Local energies for a lattice exciton on a triangle with three tails

The bonds ⟨ij⟩ are 1–2, 1–3, 1–4, 2–3, 2–5, 3–6. An electron hops with amplitude −t and a hole with −t′. They have energy U on the same site and V on bonded sites. Enclose the lowest eigenvalue E₀ for
  (a) t = 1; t′ = 4; U = −2; V = 0
  (b) t = 1; t′ = 2; U = −4; V = 0
  (c) t = 2 on 1–2, 1–3, 2–3 and 1 elsewhere; t′ = 3 on 1–2, 1–3, 2–3 and 2 elsewhere; U = −8; V = −1

Bounds are rounded outwards (lower ones down, upper ones up). Percentages come from the rounded numbers as printed.

(a) Let ψ depend on the particles' sites, in the order named. No off-diagonal element is positive, so by Perron–Frobenius some ground state is nonnegative and has every symmetry. Up to the site permutations (1 2 3)(4 5 6) and (1 2)(4 5), the amplitudes (with their weights) are ψ₁ on [1,1] (3), ψ₂ on [1,2] (6), ψ₃ on [1,4] (3), ψ₄ on [1,5] (6), ψ₅ on [4,1] (3), ψ₆ on [4,2] (6), ψ₇ on [4,4] (3), ψ₈ on [4,5] (6). The weight w counts the configurations that share an amplitude. H is symmetric for the squared norm Σ wψ², and ⟨H⟩ = Σ wψ(Hψ)/Σ wψ². On the amplitudes, H acts as
  (Hψ)₁ = −2ψ₁ − 10ψ₂ − 4ψ₃ − ψ₅
  (Hψ)₂ = −5ψ₁ − 5ψ₂ − 4ψ₄ − ψ₆
  (Hψ)₃ = −4ψ₁ − 2ψ₄ − ψ₇
  (Hψ)₄ = −4ψ₂ − ψ₃ − ψ₄ − ψ₈
  (Hψ)₅ = −ψ₁ − 8ψ₆ − 4ψ₇
  (Hψ)₆ = −ψ₂ − 4ψ₅ − 4ψ₆ − 4ψ₈
  (Hψ)₇ = −ψ₃ − 4ψ₅ − 2ψ₇
  (Hψ)₈ = −ψ₄ − 4ψ₆
The row sums are −17, −15, −7, −7, −13, −13, −7, −5, so E₀ ≥ −17 (Gershgorin).

For any positive ψ, the lowest level is a weighted average of the entry-by-entry ratios Hψ/ψ, as the overlap of ψ with that nonnegative ground state shows. So the least ratio is a lower bound (Barta), while ⟨H⟩ is an upper bound. ψ = (6, 5, 3, 2, 2, 2, 1, 1) gives Hψ = (−76, −65, −29, −26, −26, −25, −13, −10), with ratios of about −12.67, −13, −9.67, −13, −13, −12.5, −13, −10. The least gives E₀ ≥ −13, and ⟨H⟩ = (−1368 − 1950 − 261 − 312 − 156 − 300 − 39 − 60)/(108 + 150 + 27 + 24 + 12 + 24 + 3 + 6) = −741/59 ≤ −12.5593.

ψ = (17, 15, 7, 6, 6, 6, 3, 3) gives Hψ = (−218, −190, −83, −76, −77, −75, −37, −30), with ratios of about −12.82, −12.67, −11.86, −12.67, −12.83, −12.5, −12.33, −10. The least gives E₀ ≥ −77/6 ≥ −12.8334, and ⟨H⟩ = (−11118 − 17100 − 1743 − 2736 − 1386 − 2700 − 333 − 540)/(867 + 1350 + 147 + 216 + 108 + 216 + 27 + 54) ≤ −12.6150.

Hence −12.8334 ≤ E₀ ≤ −12.6150, a gap of 2.1% of the trial energy's depth below the best unsymmetrized configuration (at −2). Numerically (uncertified) E₀ ≈ −12.6320, so the lower bound has 92% of the slack.

(b) Now
  (Hψ)₁ = −4ψ₁ − 6ψ₂ − 2ψ₃ − ψ₅
  (Hψ)₂ = −3ψ₁ − 3ψ₂ − 2ψ₄ − ψ₆
  (Hψ)₃ = −2ψ₁ − 2ψ₄ − ψ₇
  (Hψ)₄ = −2ψ₂ − ψ₃ − ψ₄ − ψ₈
  (Hψ)₅ = −ψ₁ − 4ψ₆ − 2ψ₇
  (Hψ)₆ = −ψ₂ − 2ψ₅ − 2ψ₆ − 2ψ₈
  (Hψ)₇ = −ψ₃ − 2ψ₅ − 4ψ₇
  (Hψ)₈ = −ψ₄ − 2ψ₆
The row sums are −13, −9, −5, −5, −7, −7, −7, −3, so E₀ ≥ −13.

ψ = (3, 2, 1, 1, 1, 1, 1, 1) gives Hψ = (−27, −18, −9, −7, −9, −8, −7, −3), with ratios −9, −9, −9, −7, −9, −8, −7, −3. The least gives E₀ ≥ −9, and ⟨H⟩ = (−243 − 216 − 27 − 42 − 27 − 48 − 21 − 18)/(27 + 24 + 3 + 6 + 3 + 6 + 3 + 6) = −107/13 ≤ −8.2307.

ψ = (20, 13, 7, 5, 5, 4, 4, 2) gives Hψ = (−177, −113, −54, −40, −44, −35, −33, −13), with ratios of about −8.85, −8.69, −7.71, −8, −8.8, −8.75, −8.25, −6.5. The least gives E₀ ≥ −8.85, and ⟨H⟩ = (−10620 − 8814 − 1134 − 1200 − 660 − 840 − 396 − 156)/(1200 + 1014 + 147 + 150 + 75 + 96 + 48 + 24) = −3970/459 ≤ −8.6492.

Hence −8.85 ≤ E₀ ≤ −8.6492, a gap of 4.3% of the trial energy's depth below the best unsymmetrized configuration (at −4). Numerically E₀ ≈ −8.6685, so the lower bound has 90% of the slack.

(c) Now
  (Hψ)₁ = −8ψ₁ − 10ψ₂ − 2ψ₃ − ψ₅
  (Hψ)₂ = −5ψ₁ − 6ψ₂ − 2ψ₄ − ψ₆
  (Hψ)₃ = −2ψ₁ − ψ₃ − 4ψ₄ − ψ₇
  (Hψ)₄ = −2ψ₂ − 2ψ₃ − 2ψ₄ − ψ₈
  (Hψ)₅ = −ψ₁ − ψ₅ − 6ψ₆ − 2ψ₇
  (Hψ)₆ = −ψ₂ − 3ψ₅ − 3ψ₆ − 2ψ₈
  (Hψ)₇ = −ψ₃ − 2ψ₅ − 8ψ₇
  (Hψ)₈ = −ψ₄ − 2ψ₆
The row sums are −21, −14, −8, −7, −10, −9, −11, −3, so E₀ ≥ −21.

ψ = (5, 3, 2, 1, 1, 1, 1, 1) gives Hψ = (−75, −46, −17, −13, −14, −11, −12, −3), with ratios of about −15, −15.33, −8.5, −13, −14, −11, −12, −3. The least gives E₀ ≥ −46/3 ≥ −15.3334, and ⟨H⟩ = (−1125 − 828 − 102 − 78 − 42 − 66 − 36 − 18)/(75 + 54 + 12 + 6 + 3 + 6 + 3 + 6) = −153/11 ≤ −13.9090.

ψ = (13, 8, 3, 2, 3, 2, 2, 1) gives Hψ = (−193, −119, −39, −27, −32, −25, −25, −6), with ratios of about −14.85, −14.875, −13, −13.5, −10.67, −12.5, −12.5, −6. The least gives E₀ ≥ −119/8 = −14.875, and ⟨H⟩ = (−7527 − 5712 − 351 − 324 − 288 − 300 − 150 − 36)/(507 + 384 + 27 + 24 + 27 + 24 + 12 + 6) = −4896/337 ≤ −14.5281.

Hence −14.875 ≤ E₀ ≤ −14.5281, a gap of 5.3% of the trial energy's depth below the best unsymmetrized configuration (at −8). Numerically E₀ ≈ −14.6664, so the lower bound has 60% of the slack.